Three-index conditions on a few orbitals: methyl azide (CH₃NNN), (6e, 6o)

The model geometry is Cs, with these bond lengths in Å: C–N1 1.43; N1–N2 1.22; N2–N3 1.13; C–H1, C–H2 1.10; C–H3 1.09. Angles: N1–N2–N3 180°, N2–N1–C 122°, H3–C–N1 108°, H1–C–N1 112°. Dihedrals: H1–C–N1–N2 −61°, N2–N1–C–H3 180°. H is the Coulomb Hamiltonian of 6 electrons in the 6 natural orbitals of a ¹A′ CASSCF/def2-SVP solution, with 12 inner orbitals (10 a′, 2 a″) kept full. This finite model is defined by its integrals in double precision, and its lower bounds say nothing about the continuum.

Orbitals (Cs labels; main atomic weights):
1 (a′): σ(C–N1); N1 2p 41%, C 2p 31%
2 (a″): mixed; N3 2p 60%, N1 2p 23%
3 (a′): π(N2–N3); N3 2p 50%, N2 2p 35%
4 (a′): π*(N2–N3); N3 2p 49%, N2 2p 41%
5 (a″): π*(N–N); N2 2p 40%, N3 2p 37%
6 (a′): σ*(C–N1); C 2p 39%, N1 2p 24%, N1 2s 16%

The determinant Φ with occupations |222000⟩ lies at −202.7023 hartree. E is H's lowest singlet eigenvalue, in millihartree (mEh) from there, and −E will be called the correlation energy. On which orbitals must T1 and T2′ be imposed to mend the DQG lower bound?

Energy bounds are rounded outwards (lower ones down, upper ones up). The gaps and percentages that follow come from the printed numbers.

⟨H⟩ is linear in the one- and two-electron density matrices (the moments), so its minimum under conditions that every state obeys is a lower bound, here certified in interval arithmetic. The minimizing moments are called the optimum. With annihilators a, occupations n = a†a and their total N, ⟨B†B⟩ ≥ 0 for any linear combination B of monomials aa (D), a†a† (Q) or a†a (G). For aaa (T1) or a†aa (T2), the three-electron terms cancel in ⟨B†B + BB†⟩ ≥ 0. T2′ is ⟨B†B + CC†⟩ ≥ 0, where C is of type a†aa and B adds single annihilators to it. The moments are spin-invariant, and obey the sum rules ⟨X(N − 6)⟩ = ⟨XS_z⟩ = 0 for X = 1 or a†a.

Full CI (95 ¹A′ functions) gives a state Ψ with the leading weights |222000⟩ 0.925, |211110⟩ 0.024, |220200⟩ 0.020, |202020⟩ 0.019, |022002⟩ 0.0057, |200220⟩ 0.0021 and occupations 1.985, 1.930, 1.929, 0.071, 0.069, 0.016. Ψ proves E ≤ −106.844 and is numerically exact, so a lower bound's gap to that is its own slack. DQG gives E ≥ −113.09 in 0.08 s, a gap of 6.246 mEh, or 5.8% of the correlation energy.

Restricted to k orbitals, T1 and T2′ are matrices with one row for each operator, or k(2k² − k + 1) spin-adapted rows. The DQG optimum, with (uncertified) occupations 1.982, 1.922, 1.923, 0.077, 0.078, 0.018, violates them by over 10⁻⁵ on 10 of the 15 pairs, 20 of the 20 triples and 15 of the 15 quadruples of orbitals. An eigenvalue is the least value of a condition's mean square over B with coefficients of norm 1. Each line below adds the conditions on one of the most violated sets to DQG, or on all sets of a size at once, as separate matrices.
orbitals | rows | lowest eigenvalue | E ≥ | DQG gap closed
{2,4} | 14 | −0.0031 | −113.07 | 0.3%
{4,6} | 14 | −0.0018 | −113.07 | 0.3%
{2,3,4} | 48 | −0.0044 | −112.98 | 1.8%
{2,4,5} | 48 | −0.0042 | −112.88 | 3.4%
{1,2,4} | 48 | −0.0041 | −113.05 | 0.6%
{2,3,4,5} | 116 | −0.0063 | −112.08 | 16%
{1,2,3,4} | 116 | −0.0056 | −112.51 | 9.3%
{1,3,4,6} | 116 | −0.0055 | −111.46 | 26%
{1,2,4,5} | 116 | −0.0054 | −112.70 | 6.2%
all pairs | 210 | – | −113.01 | 1.3%
all triples | 960 | – | −112.00 | 17%
all quadruples | 1740 | – | −109.92 | 51%

Now grow the best of those quadruples, 1 [σ(C–N1)], 3 [π(N2–N3)], 4 [π*(N2–N3)] and 6 [σ*(C–N1)], by adding each time the orbital that exposes the lowest eigenvalue. The DQG optimum violates T1 on the set. Take B₁ = a₆↑a₄↓a₄↑ and B₂ = a₆↑a₁↓a₁↑ (braces are anticommutators).
rounded mean of | Ψ | DQG
{B₁†, B₁} = n₄↑n₄↓n₆↑ + (1−n₄↑)(1−n₄↓)(1−n₆↑) = 1 − n₄↑ − n₄↓ − n₆↑ + n₄↑n₄↓ + n₄↑n₆↑ + n₄↓n₆↑ | 0.9451 | 0.9496
{B₂†, B₂} = n₁↑n₁↓n₆↑ + (1−n₁↑)(1−n₁↓)(1−n₆↑) | 0.0002 | 0.0003
{B₁†, B₂} = [n₆↑ + (1−n₆↑)]a†₄↑a†₄↓a₁↓a₁↑ = a†₄↑a†₄↓a₁↓a₁↑ | −0.0106 | −0.0356
In the last column the cross term's size exceeds the Cauchy–Schwarz limit √(0.9496×0.0003) = 0.0169. For B = B₁ + 18B₂, ⟨B†B + BB†⟩ = 0.9496 + 324×0.0003 − 36×0.0356 = −0.2348, against 0.6283 in Ψ.
The DQG optimum violates T2′ on the set. Take B₁ = a†₆↓a₄↑a₁↑ and B₂ = a†₁↓a₃↑a₁↑.
rounded mean of | Ψ | DQG
{B₁†, B₁} = n₁↑n₄↑(1−n₆↓) + (1−n₁↑)(1−n₄↑)n₆↓ = n₆↓ + n₁↑n₄↑ − n₁↑n₆↓ − n₄↑n₆↓ | 0.0410 | 0.0372
{B₂†, B₂} = n₁↑(1−n₁↓)n₃↑ + (1−n₁↑)n₁↓(1−n₃↑) | 0.0006 | −0.0001
{B₁†, B₂} = [n₁↑ + (1−n₁↑)]a†₁↓a†₄↑a₆↓a₃↑ = a†₁↓a†₄↑a₆↓a₃↑ | 0.0038 | 0.0059
The last column's −0.0001 for B₂ is already impossible, and the cross term makes it worse. For B = B₁ − 4B₂, ⟨B†B + BB†⟩ = 0.0372 − 16×0.0001 − 8×0.0059 = −0.0116, against 0.0202 in Ψ. With 116 rows on {1,3,4,6} (0.2 s), E ≥ −111.46: 26% of the DQG gap is closed.

Adding orbital 2 or 5 would expose an eigenvalue of −0.0036 or −0.0041, so 5 [π*(N–N)] is next. The previous optimum violates T1 on the enlarged set. Take B₁ = a₅↑a₄↑a₃↓ and B₂ = a₅↓a₄↑a₃↑.
rounded mean of | Ψ | optimum
{B₁†, B₁} = n₃↓n₄↑n₅↑ + (1−n₃↓)(1−n₄↑)(1−n₅↑) = 1 − n₃↓ − n₄↑ − n₅↑ + n₃↓n₄↑ + n₃↓n₅↑ + n₄↑n₅↑ | 0.0080 | 0.0069
{B₂†, B₂} = n₃↑n₄↑n₅↓ + (1−n₃↑)(1−n₄↑)(1−n₅↓) | 0.0022 | 0.0012
{B₁†, B₂} = [n₄↑ + (1−n₄↑)]a†₃↓a†₅↑a₅↓a₃↑ = a†₃↓a†₅↑a₅↓a₃↑ | 0.0033 | 0.0046
In the last column the cross term's size exceeds the Cauchy–Schwarz limit √(0.0069×0.0012) = 0.0029. For B = B₁ − 2B₂, ⟨B†B + BB†⟩ = 0.0069 + 4×0.0012 − 4×0.0046 = −0.0067, against 0.0036 in Ψ.
The previous optimum violates T2′ on the enlarged set. Take B₁ = a†₅↓a₅↑a₄↑ and B₂ = a†₃↓a₄↑a₃↑.
rounded mean of | Ψ | optimum
{B₁†, B₁} = n₄↑n₅↑(1−n₅↓) + (1−n₄↑)(1−n₅↑)n₅↓ = n₅↓ + n₄↑n₅↑ − n₄↑n₅↓ − n₅↑n₅↓ | 0.0077 | 0.0067
{B₂†, B₂} = n₃↑(1−n₃↓)n₄↑ + (1−n₃↑)n₃↓(1−n₄↑) | 0.0023 | 0.0017
{B₁†, B₂} = −[n₄↑ + (1−n₄↑)]a†₃↓a†₅↑a₅↓a₃↑ = −a†₃↓a†₅↑a₅↓a₃↑ | −0.0033 | −0.0046
In the last column the cross term's size exceeds the Cauchy–Schwarz limit √(0.0067×0.0017) = 0.0034. For B = B₁ + 2B₂, ⟨B†B + BB†⟩ = 0.0067 + 4×0.0017 − 4×0.0046 = −0.0049, against 0.0037 in Ψ. With 230 rows on {1,3,4,5,6} (0.3 s), E ≥ −110.65: 39% of the DQG gap is closed.

Orbital 2 [mixed] comes last. The previous optimum violates T1 on the enlarged set. Take B₁ = a₄↓a₃↑a₂↑ and B₂ = a₅↑a₂↓a₂↑.
rounded mean of | Ψ | optimum
{B₁†, B₁} = n₂↑n₃↑n₄↓ + (1−n₂↑)(1−n₃↑)(1−n₄↓) = 1 − n₂↑ − n₃↑ − n₄↓ + n₂↑n₃↑ + n₂↑n₄↓ + n₃↑n₄↓ | 0.0078 | 0.0090
{B₂†, B₂} = n₂↑n₂↓n₅↑ + (1−n₂↑)(1−n₂↓)(1−n₅↑) | 0.0007 | 0.0000
{B₁†, B₂} = [n₂↑ + (1−n₂↑)]a†₃↑a†₄↓a₅↑a₂↓ = a†₃↑a†₄↓a₅↑a₂↓ | 0.0022 | 0.0038
In the last column B₂ has a mean square of about zero, which by Cauchy–Schwarz leaves no room for such a cross term. For B = B₁ − 2B₂, ⟨B†B + BB†⟩ = 0.0090 + 4×0.0000 − 4×0.0038 = −0.0062, against 0.0018 in Ψ.
The previous optimum violates T2′ on the enlarged set. Take B₁ = a†₅↓a₅↑a₄↑ and B₂ = a†₃↓a₅↑a₂↑.
rounded mean of | Ψ | optimum
{B₁†, B₁} = n₄↑n₅↑(1−n₅↓) + (1−n₄↑)(1−n₅↑)n₅↓ = n₅↓ + n₄↑n₅↑ − n₄↑n₅↓ − n₅↑n₅↓ | 0.0077 | 0.0088
{B₂†, B₂} = n₂↑(1−n₃↓)n₅↑ + (1−n₂↑)n₃↓(1−n₅↑) | 0.0007 | 0.0002
{B₁†, B₂} = [n₅↑ + (1−n₅↑)]a†₃↓a†₄↑a₅↓a₂↑ = a†₃↓a†₄↑a₅↓a₂↑ | 0.0022 | 0.0038
In the last column the cross term's size exceeds the Cauchy–Schwarz limit √(0.0088×0.0002) = 0.0013. For B = B₁ − 2B₂, ⟨B†B + BB†⟩ = 0.0088 + 4×0.0002 − 4×0.0038 = −0.0056, against 0.0017 in Ψ. With 402 rows on {1,2,3,4,5,6} (0.7 s), E ≥ −107.807: 85% of the DQG gap is closed, and 0.963 mEh (0.90% of the correlation energy) is left.

Leaving one orbital out loses part of the full gain, from DQG to T1 and T2′ on all orbitals:
orbital | occupation in Ψ | E ≥ | share of the full gain lost
1 [σ(C–N1)] | 1.985 | −111.10 | 62%
2 [mixed] | 1.930 | −110.65 | 54%
3 [π(N2–N3)] | 1.929 | −111.30 | 66%
4 [π*(N2–N3)] | 0.071 | −111.11 | 63%
5 [π*(N–N)] | 0.069 | −110.66 | 54%
6 [σ*(C–N1)] | 0.016 | −109.83 | 38%